Proving the ground-state spin of a dimer of edge-sharing t₂g ions with two electrons as the hopping varies

The cluster has six orbitals and two electrons, with model parameters in eV:
- ions A and B: orbitals xz, yz and xy at ε = 0; U = 1.5, J = 0.3
Each atom has Σ εᵢnᵢ + U Σ nᵢ↑nᵢ↓, plus Kanamori's (U − 5J/2)nᵢnⱼ − 2J Sᵢ·Sⱼ + J(c†ᵢ↑c†ᵢ↓cⱼ↓cⱼ↑ + h.c.) for each pair of its orbitals. The hopping −t Σσ (c†ᵢσ cⱼσ + h.c.) has t = 0.4 for A(xy)–B(xy); t = −0.2 for A(xz)–B(yz) and A(yz)–B(xz).

Let H(λ) be this Hamiltonian with every hopping multiplied by λ. E(S) is the finite model's lowest energy with two electrons and total spin S. Which spin is lowest at each point of 0.6 ≤ λ ≤ 2?

Lower bounds are rounded down, intervals where the spin is proved are rounded inwards, and those that contain a crossing outwards. Percentages come from the printed intervals.

Values on a grid prove nothing in between, but each E is a minimum of functions linear in λ, and so is concave. It therefore lies above the chord through any two lower bounds, between their points, and below the straight line ⟨H(λ)⟩ of any one trial state, whose slope is that state's hopping energy per unit λ. The lower bounds below come from verified Cholesky factorizations (the numbers of multiplets are 21 for S = 0 and 15 for S = 1; 0.04 s in all), and the lines from the lowest state at each point, rounded upwards.

λ | E(0) ≥ | line above E(0) | E(1) ≥ | line above E(1)
0.6 | −0.1501 | 0.1221 − 0.4535λ | −0.1687 | 0.108 − 0.4609λ
1 | −0.3638 | 0.2346 − 0.5982λ | −0.3709 | 0.1659 − 0.5366λ
1.1 | −0.4248 | 0.2588 − 0.6213λ | −0.4250 | 0.1759 − 0.5462λ
2 | −1.0408 | 0.4103 − 0.7254λ | −0.9370 | 0.2273 − 0.582λ

The lines above E(1) from λ = 0.6 and 1 meet at λ ≈ 0.7649, at a height of −0.2445. The rival chord, under E(0), is at −0.2382 there and clears both ends too, so S = 1 on that whole interval. The points were chosen one at a time, each near the middle of a long stretch that was still open. Using every interval's chords and the lines from its two ends, they decide this much:

point added | proved | share of the range left open
0.6 and 2 | S = 1 on (0.6, 0.7); S = 0 on (1.42, 2) | 51%
1 | S = 1 on (0.6, 1.04); S = 0 on (1.23, 2) | 14%
1.1 | S = 1 on (0.6, 1.1008); S = 0 on (1.1071, 2) | 0.45%

The triplet and the singlet cross somewhere in 1.1008 ≤ λ ≤ 1.1071. At λ = 1.1 their lines' slopes are −0.5462 and −0.6213, so raising λ favours the singlet.